Ground-state positivity for a compass model in a field on an open chain of three sites

Each site has a spin ½ with Pauli matrices X, Y, Z, and a string is a product of these. Without a trial state, bound ⟨O⟩ from below in every ground state, for
  (a) H = 3Z₁Z₂ + 3X₂X₃ − Z₁ − 2Z₂ − Z₃
    O = −X₂X₃
  (b) H = −X₁X₂ − Z₂Z₃ − 2Z₁ − 2Z₂ − 2Z₃
    O = Z₂
  (c) H = −X₁X₂ − Z₂Z₃ − Z₁ − Z₂ − Z₃
    O = Z₁
  (d) H = −4Z₁Z₂ − 4X₂X₃ − Z₁ − Z₂ − Z₃
    O = Z₁Z₂

Lower bounds are rounded down. Percentages come from the rounded numbers as printed.

(a) No operator A can lower a ground state's energy E₀, so ⟨A†[H, A]⟩ = ⟨A†(H − E₀)A⟩ ≥ 0. Write Re for the Hermitian part. Squares have nonnegative means in any state. A commutator with H has mean 0 in any eigenstate. Take
  A₁ = 7Z₁Z₂ + 3iZ₁Y₂X₃
    [H, A₁] = 18X₂X₃ − 42iZ₁Y₂X₃ − 18Z₁Z₂ − 12Z₁X₂X₃ + 6Z₁Y₂Y₃
    Re(A₁†[H, A₁]) = −252 − 54Z₁Z₂ − 348X₂X₃ + 36Z₂ + 18Z₃
  A₂ = 9 + 6Z₁Z₂ − Z₂ − 2Z₃ − 4iY₂X₃
    A₂†A₂ = 138 + 108Z₁Z₂ − 18Z₂ − 36Z₃ − 12Z₁ − 24Z₁Z₂Z₃ − 48Z₁X₂X₃ + 4Z₂Z₃ + 8X₂X₃ − 16Y₂Y₃
  i[H, Y₂X₃]/2 = 3Z₁X₂X₃ − 3Z₂ − 2X₂X₃ + Y₂Y₃, whose mean is 0
Let W = 2Re(A₁†[H, A₁]) + A₂†A₂ + 16(i[H, Y₂X₃]/2), and compare it with O term by term:
operator | coefficient in W | in 720·O
X₂X₃ | 2·(−348) + 8 + 16·(−2) = −720 | −720
Z₁Z₂ | 2·(−54) + 108 = 0 | 0
Z₂ | 2·36 − 18 + 16·(−3) = 6 | 0
Z₃ | 2·18 − 36 = 0 | 0
Z₁ | −12 | 0
Z₁Z₂Z₃ | −24 | 0
Z₁X₂X₃ | −48 + 16·3 = 0 | 0
Z₂Z₃ | 4 | 0
Y₂Y₃ | −16 + 16 = 0 | 0
1 | 2·(−252) + 138 = −366 | 0
So 720·O = W + 366 − 6Z₂ + 12Z₁ + 24Z₁Z₂Z₃ − 4Z₂Z₃. As ⟨W⟩ ≥ 0 and no string's mean exceeds 1 in size, ⟨O⟩ ≥ (366 − 6 − 12 − 24 − 4)/720 = 4/9 ≥ 0.4444.

Numerically (uncertified) the mean is 0.447, of which the bound proves over 99%.

(b) Take
  A₁ = 5Y₂ − 7iX₂
    [H, A₁] = −10iX₁Z₂ + 10iX₂Z₃ − 14Y₂Z₃ + 20iX₂ − 28Y₂
    Re(A₁†[H, A₁]) = −280 + 50X₁X₂ + 148Z₂Z₃ − 140Z₃ + 296Z₂
  A₂ = 3 − 4Z₂ + 2X₁X₂ − 2Z₂Z₃ + 3iX₁Y₂ + 3Z₃
    A₂†A₂ = 51 − 48Z₂ − 12X₁X₂ − 36Z₂Z₃ + 34Z₃
Let W = 10Re(A₁†[H, A₁]) + 41A₂†A₂:
operator | in W | in 992·O
Z₂ | 10·296 + 41·(−48) = 992 | 992
X₁X₂ | 10·50 + 41·(−12) = 8 | 0
Z₂Z₃ | 10·148 + 41·(−36) = 4 | 0
Z₃ | 10·(−140) + 41·34 = −6 | 0
1 | 10·(−280) + 41·51 = −709 | 0
So 992·O = W + 709 − 8X₁X₂ − 4Z₂Z₃ + 6Z₃. Thus ⟨O⟩ ≥ (709 − 8 − 4 − 6)/992 = 691/992 ≥ 0.6965.

Numerically the mean is 0.981, of which the bound proves 71%.

(c) Take
  A₁ = 3Y₁ − 4iX₁
    [H, A₁] = −6iZ₁X₂ + 6iX₁ − 8Y₁
    Re(A₁†[H, A₁]) = −48 + 18X₁X₂ + 50Z₁
  A₂ = 3 − 2Z₁ − 2X₁X₂
    A₂² = 17 − 12Z₁ − 12X₁X₂
Let W = 2Re(A₁†[H, A₁]) + 3A₂²:
operator | in W | in 64·O
Z₁ | 2·50 + 3·(−12) = 64 | 64
X₁X₂ | 2·18 + 3·(−12) = 0 | 0
1 | 2·(−48) + 3·17 = −45 | 0
So 64·O = W + 45. As ⟨W⟩ ≥ 0, ⟨O⟩ ≥ 45/64 ≥ 0.7031.

Numerically the mean is 0.949, of which the bound proves 74%.

(d) Take
  A₁ = 5X₁ + 4iY₁Z₂ + 5iY₁ + 4X₁Z₂
    [H, A₁] = −48iY₁Z₂ − 42X₁ − 48X₁Z₂ − 42iY₁ − 32Y₁Y₂X₃ + 32iX₁Y₂X₃
    Re(A₁†[H, A₁]) = −804 + 816Z₁Z₂ − 816Z₂ + 804Z₁ + 256X₂X₃ − 256Z₁X₂X₃
  A₂ = 4Y₂ − 5iZ₁X₂ + 4Z₁Y₂ − 5iX₂
    [H, A₂] = 40iZ₁X₂ − 50Y₂ + 40iX₂ − 50Z₁Y₂ − 32iZ₂X₃ − 32iZ₁Z₂X₃
    Re(A₂†[H, A₂]) = −800 + 820Z₁Z₂ + 820Z₂ − 800Z₁ + 256X₂X₃ + 256Z₁X₂X₃
  A₃ = 3 − 5X₂X₃ − 4iZ₁Y₂X₃
    A₃†A₃ = 50 − 30X₂X₃ − 40Z₁Z₂
  i[H, Z₁Y₂X₃]/2 = −4X₂X₃ + 4Z₁Z₂ − Z₁X₂X₃ + Z₁Y₂Y₃, whose mean is 0
Let W = Re(A₁†[H, A₁]) + Re(A₂†[H, A₂]) + 17A₃†A₃ + (i[H, Z₁Y₂X₃]/2):
operator | in W | in 960·O
Z₁Z₂ | 816 + 820 + 17·(−40) + 4 = 960 | 960
Z₂ | −816 + 820 = 4 | 0
Z₁ | 804 − 800 = 4 | 0
X₂X₃ | 256 + 256 + 17·(−30) − 4 = −2 | 0
Z₁X₂X₃ | −256 + 256 − 1 = −1 | 0
Z₁Y₂Y₃ | 1 | 0
1 | −804 − 800 + 17·50 = −754 | 0
So 960·O = W + 754 − 4Z₂ − 4Z₁ + 2X₂X₃ + Z₁X₂X₃ − Z₁Y₂Y₃. Thus ⟨O⟩ ≥ (754 − 4 − 4 − 2 − 1 − 1)/960 = 371/480 ≥ 0.7729.

Numerically the mean is 0.832, of which the bound proves 93%.